Testing the textbook uncertainty estimate for a Coulomb potential with a 1/r³ core in two dimensions

(a) A particle in two dimensions has H = −∇² + V with V = 2/r³ − 12/r (ħ²/2m = 1). E₀ is its lowest energy. The kinetic energy here is at least 1/⟨r²⟩. Let C be the minimum over s > 0 of F = 1/s² + V(s). Prove or refute the claim E₀ ≥ C.
(b) E₀ is its lowest energy with angular momentum ℓ = 2. The kinetic energy here is at least 9/⟨r²⟩. Let C be the minimum over s > 0 of F = 9/s² + V(s). The rest is as in (a).
(c) E₀ is its lowest energy with angular momentum ℓ = 3. The kinetic energy here is at least 16/⟨r²⟩. Let C be the minimum over s > 0 of F = 16/s² + V(s). The rest is as in (a).

Bounds, including those on C, are rounded outwards (lower ones down, upper ones up). Gaps and percentages come from the rounded numbers as printed.

(a) The ground state has no node, so work among radial states. Here ∇²ψ = ψ″ + ψ′/r, with weight r.

Jensen's inequality would settle it if V were convex in r², but −12/r is concave in it. Here F = −12/s + 1/s² + 2/s³, and
  s³(F + 143/15) = 143s³/15 − 12s² + s + 2 = (s − 4/5)²(143s/15 + 431/600) + (507/200)(s − 152/195)² ≥ 0
while F(4/5) = −15 + 25/16 + 125/32 = −305/32 < −9.531. So C is at most that, and at least −143/15 > −9.534.

For real W(r), integrating ‖ψ′ + Wψ‖² by parts gives H = A†A + U, with A = d/dr + W and U = V + div W − W², where div W = W′ + W/r (it is enough to treat ψ that vanish near r = 0). As A†A ≥ 0, E₀ ≥ inf U, and a number lies under U if the difference can be written with no negative term. With W = b + a/r, U = −b² + (−2ab + b − 12)/r − a²/r² + 2/r³, and inf U is largest near a = −2.23 and b = 2.76. For W = 8/3 − 2/r,
  div W = 8/(3r) and W² = 64/9 − 32/(3r) + 4/r²
  U = −64/9 + 4/(3r) − 4/r² + 2/r³
  r³(U + 63/8) = 55r³/72 + 4r²/3 − 4r + 2 = (r − 4/5)²(55r/72 + 14/9) + (r − 1)² + 1/225 ≥ 0
so E₀ ≥ −63/8 = −7.875. That exceeds C, so the claim is true here.

Upper bound. The mean energy of any trial state is at least E₀. Take ψ = φ = r³ e^(−10r/3), so that ψ′/φ = 3/r − 10/3. Averaging over the normalized φ², ⟨rⁿ⁺¹⟩/⟨rⁿ⟩ = 3(n + 8)/20, so ⟨1/r³⟩ = 800/567, ⟨1/r²⟩ = 200/189 and ⟨1/r⟩ = 20/21. Then
  kinetic = ⟨100/9 − 20/r + 9/r²⟩ = 100/9 − 400/21 + 200/21 = 100/63
  potential = ⟨−12/r + 2/r³⟩ = −80/7 + 1600/567 = −4880/567
and E₀ ≤ 100/63 − 4880/567 = −3980/567 < −7.019.

So −7.875 ≤ E₀ ≤ −7.019, a gap of 20% of the zero-point energy (4.28). Numerically (uncertified) E₀ ≈ −7.0383. On the same scale the lower bound misses it by 20%, and the upper by 0.45%. C ≈ −9.5317 lies below the numerical E₀ by 58% of that scale.

(b) Writing ψ = r²e^(2iθ)f(r) makes f a radial function in 6 dimensions, with ∇²f = f″ + 5f′/r and weight r⁵.

Jensen's inequality would settle it if V were convex in r², but −12/r is concave in it. Here F = −12/s + 9/s² + 2/s³, and
  s³(F + 107/30) = 107s³/30 − 12s² + 9s + 2 = (107/30)s(s − 7/4)² + (29/60)(s − 2)² + s/96 + 1/15 ≥ 0
while F(5/3) = −36/5 + 81/25 + 54/125 = −441/125 = −3.528. So C is at most that, and at least −107/30 > −3.567.

Take f = φ = r^(3/2) e^(−5r/2), so that f′/φ = 3/(2r) − 5/2. Averaging over the normalized φ², ⟨rⁿ⁺¹⟩/⟨rⁿ⟩ = (n + 9)/5, so ⟨1/r³⟩ = 125/336, ⟨1/r²⟩ = 25/56 and ⟨1/r⟩ = 5/8. Then
  kinetic = ⟨25/4 − 15/(2r) + 9/(4r²)⟩ = 25/4 − 75/16 + 225/224 = 575/224
  potential = ⟨−12/r + 2/r³⟩ = −15/2 + 125/168 = −1135/168
and E₀ ≤ 575/224 − 1135/168 = −2815/672 < −4.188. That is less than C, so the claim is false.

A valid lower bound. For real W(r), integrating ‖f′ + Wf‖² by parts gives H = A†A + U, with A = d/dr + W and U = V + div W − W², where div W = W′ + 5W/r (it is enough to treat f that vanish near r = 0). With W = b + a/r, U = −b² + (−2ab + 5b − 12)/r + (4a − a²)/r² + 2/r³, and inf U is largest near a = −0.670 and b = 2.09. For W = 25/12 − 2/(3r),
  div W = 125/(12r) − 8/(3r²) and W² = 625/144 − 25/(9r) + 4/(9r²)
  U = −625/144 + 43/(36r) − 28/(9r²) + 2/r³
  r³(U + 1741/400) = 11r³/900 + 43r²/36 − 28r/9 + 2 = (r − 5/4)²(11r/900 + 331/960) + (169/192)(r − 67/52)² ≥ 0
so E₀ ≥ −1741/400 > −4.353.

So −4.353 ≤ E₀ ≤ −4.188, a gap of 3.9% of the binding energy. Numerically (uncertified) E₀ ≈ −4.2010. On the same scale the lower bound misses it by 3.6%, and the upper by 0.31%. C ≈ −3.5464 lies above the numerical E₀ by 16% of that scale.

(c) Writing ψ = r³e^(3iθ)f(r) makes f a radial function in 8 dimensions, with ∇²f = f″ + 7f′/r and weight r⁷.

Jensen's inequality would settle it if V were convex in r², but −12/r is concave in it. Here F = −12/s + 16/s² + 2/s³, and
  s³(F + 54/25) = 54s³/25 − 12s² + 16s + 2 = (s − 17/6)²(54s/25 + 6/25) + s/50 + 11/150 ≥ 0
while F(3) = −4 + 16/9 + 2/27 = −58/27 < −2.148. So C is at most that, and at least −54/25 = −2.16.

Take f = φ = r e^(−2r), so that f′/φ = 1/r − 2. Averaging over the normalized φ², ⟨rⁿ⁺¹⟩/⟨rⁿ⟩ = (n + 10)/4, so ⟨1/r³⟩ = 8/63, ⟨1/r²⟩ = 2/9 and ⟨1/r⟩ = 4/9. Then
  kinetic = ⟨4 − 4/r + 1/r²⟩ = 4 − 16/9 + 2/9 = 22/9
  potential = ⟨−12/r + 2/r³⟩ = −16/3 + 16/63 = −320/63
and E₀ ≤ 22/9 − 320/63 = −166/63 < −2.634. That is less than C, so the claim is false.

A valid lower bound. For real W(r), integrating ‖f′ + Wf‖² by parts gives H = A†A + U, with A = d/dr + W and U = V + div W − W², where div W = W′ + 7W/r (it is enough to treat f that vanish near r = 0). With W = b + a/r, U = −b² + (−2ab + 7b − 12)/r + (6a − a²)/r² + 2/r³, and inf U is largest near a = −0.313 and b = 1.64. For W = 49/30 − 3/(10r),
  div W = 343/(30r) − 9/(5r²) and W² = 2401/900 − 49/(50r) + 9/(100r²)
  U = −2401/900 + 31/(75r) − 189/(100r²) + 2/r³
  r³(U + 43/16) = 71r³/3600 + 31r²/75 − 189r/100 + 2 = (r − 2)²(71r/3600 + 443/900) + 7/225 ≥ 0
so E₀ ≥ −43/16 > −2.688.

So −2.688 ≤ E₀ ≤ −2.634, a gap of 2.0% of the binding energy. Numerically (uncertified) E₀ ≈ −2.6475. On the same scale the lower bound misses it by 1.5%, and the upper by 0.51%. C ≈ −2.1543 lies above the numerical E₀ by 19% of that scale.